Masses 1, 2 and 10 with charges 2, 1 and 3 in a 3D trap, at coupling 0.2

In the 3D continuum (ħ = 1), with no exchange symmetry imposed,
H = p₁²/2 + p₂²/4 + p₃²/20 + r₁² + r₂²/2 + 3r₃²/2 + 0.4/r₁₂ + 1.2/r₁₃ + 0.6/r₂₃.
Bound the lowest energy E.

Final and intermediate bounds are rounded outwards (lower ones down, upper ones up), with their coefficients rounded in the safe direction. Gaps come from the printed bounds.

1. No repulsion. Dropping the positive repulsion leaves independent oscillators, so E ≥ (3/2)(√2 + √2/2 + √30/10) ≥ 4.003.

2. Tangents. By convexity in r², g/r ≥ 3g/(2d) − gr²/(2d³):
d = 1.6: 0.4/r₁₂ ≥ 0.375 − 0.098r₁₂²/2
d = 1.3: 1.2/r₁₃ ≥ 1.3846 − 0.547r₁₃²/2
d = 1.3: 0.6/r₂₃ ≥ 0.6923 − 0.274r₂₃²/2
The potential is then at least 2.4519 + Σ Kᵢⱼrᵢ·rⱼ/2, with K = [1.355, 0.098, 0.547; 0.098, 0.628, 0.274; 0.547, 0.274, 2.179].

3. A sum of squares. For symmetric B and the mass matrix M, Σ ‖(∇ⱼ + (Br)ⱼ)ψ‖²/(2mⱼ) ≥ 0 says that the kinetic energy plus r·BM⁻¹Br/2 is at least (3/2)Σ Bᵢᵢ/mᵢ. B = [1.15, 0.05, 0.34; 0.05, 1.1, 0.26; 0.34, 0.26, 4.49] leaves
K − BM⁻¹B = [0.01969, 0.00416, −0.00316; 0.00416, 0.01374, −0.00274; −0.00316, −0.00274, 0.01359],
which is diagonally dominant, hence nonnegative. Dropping it, E ≥ 2.4519 + (3/2)(1.15 + 1.1/2 + 4.49/10) ≥ 5.675.

4. A Gaussian trial state. In exp(−r·Cr/20), ⟨pᵢ²⟩ = 0.15Cᵢᵢ, and each Cartesian component has the covariance 5C⁻¹. A component of rᵢⱼ has the variance σ² = 5(C⁻¹ᵢᵢ + C⁻¹ⱼⱼ − 2C⁻¹ᵢⱼ), and ⟨1/rᵢⱼ⟩ = √(2/π)/σ. Take C = [11, 1, 4; 1, 11, 3; 4, 3, 44], whose leading minors are 11, 120, 5029, with C⁻¹ = [475, −32, −41; −32, 468, −29; −41, −29, 120]/5029.
Kinetic energy: 0.075(11 + 11/2 + 44/10) = 1.5675
Trap: (15/2)(2·475 + 468 + 3·120)/5029 ≤ 2.6517
Repulsion: √(2011.6/π)·(0.4/√1007 + 1.2/√677 + 0.6/√646) ≤ 2.0834
So E ≤ 1.5675 + 2.6517 + 2.0834 ≤ 6.303.

Result: 5.675 ≤ E ≤ 6.303. The gap is 27.3% of the trial energy's rise above step 1, 2.3.

Second case. With no exchange symmetry imposed,
H = p₁²/2 + p₂²/4 + p₃²/20 + r₁² + r₂²/2 + 3r₃²/2 + 1/r₁₂ + 3/r₁₃ + 1.5/r₂₃.

1. No repulsion. As in the last case.

2. Tangents. By convexity in r², g/r ≥ 3g/(2d) − gr²/(2d³):
d = 2: 1/r₁₂ ≥ 0.75 − 0.125r₁₂²/2
d = 1.6: 3/r₁₃ ≥ 2.8125 − 0.733r₁₃²/2
d = 1.6: 1.5/r₂₃ ≥ 1.4062 − 0.367r₂₃²/2
The potential is then at least 4.9687 + Σ Kᵢⱼrᵢ·rⱼ/2, with K = [1.142, 0.125, 0.733; 0.125, 0.508, 0.367; 0.733, 0.367, 1.9].

3. A sum of squares. B = [1.05, 0.07, 0.5; 0.07, 0.98, 0.38; 0.5, 0.38, 3.96] leaves
K − BM⁻¹B = [0.01205, −0.0018, −0.0033; −0.0018, 0.00846, −0.00468; −0.0033, −0.00468, 0.00964],
which is diagonally dominant, hence nonnegative. Dropping it, E ≥ 4.9687 + (3/2)(1.05 + 0.98/2 + 3.96/10) ≥ 7.872.

4. A Gaussian trial state. Take C = [10, 1, 6; 1, 8, 5; 6, 5, 35], whose leading minors are 10, 79, 2287, with C⁻¹ = [255, −5, −43; −5, 314, −44; −43, −44, 79]/2287.
Kinetic energy: 0.075(10 + 8/2 + 35/10) = 1.3125
Trap: (15/2)(2·255 + 314 + 3·79)/2287 ≤ 3.4795
Repulsion: √(914.8/π)·(1/√579 + 3/√420 + 1.5/√481) ≤ 4.3743
So E ≤ 1.3125 + 3.4795 + 4.3743 ≤ 9.167.

Result: 7.872 ≤ E ≤ 9.167. The gap is 25.1% of the trial energy's rise above step 1, 5.164.

Third case. With no exchange symmetry imposed,
H = p₁²/2 + p₂²/4 + p₃²/20 + r₁² + r₂²/2 + 3r₃²/2 + 2/r₁₂ + 6/r₁₃ + 3/r₂₃.

1. No repulsion. Dropping the positive repulsion leaves independent oscillators, so E ≥ (3/2)(√2 + √2/2 + √30/10) ≥ 4.00.

2. Tangents. By convexity in r², g/r ≥ 3g/(2d) − gr²/(2d³):
d = 2: 2/r₁₂ ≥ 1.5 − 0.25r₁₂²/2
d = 1.9: 6/r₁₃ ≥ 4.736 − 0.875r₁₃²/2
d = 2: 3/r₂₃ ≥ 2.25 − 0.375r₂₃²/2
The potential is then at least 8.486 + Σ Kᵢⱼrᵢ·rⱼ/2, with K = [0.875, 0.25, 0.875; 0.25, 0.375, 0.375; 0.875, 0.375, 1.75].

3. A sum of squares. B = [0.89, 0.18, 0.68; 0.18, 0.8, 0.34; 0.68, 0.34, 3.49] leaves
K − BM⁻¹B = [0.02046, −0.00532, 0.00188; −0.00532, 0.01104, −0.00206; 0.00188, −0.00206, 0.01179],
which is diagonally dominant, hence nonnegative. Dropping it, E ≥ 8.486 + (3/2)(0.89 + 0.8/2 + 3.49/10) ≥ 10.94.

4. A Gaussian trial state. Take C = [9, 2, 8; 2, 7, 5; 8, 5, 29], whose leading minors are 9, 59, 1198, with C⁻¹ = [178, −18, −46; −18, 197, −29; −46, −29, 59]/1198.
Kinetic energy: 0.075(9 + 7/2 + 29/10) = 1.155
Trap: (15/2)(2·178 + 197 + 3·59)/1198 ≤ 4.571
Repulsion: √(479.2/π)·(2/√411 + 6/√329 + 3/√314) ≤ 7.395
So E ≤ 1.155 + 4.571 + 7.395 ≤ 13.13.

Result: 10.94 ≤ E ≤ 13.13. The gap is 24.0% of the trial energy's rise above step 1, 9.13.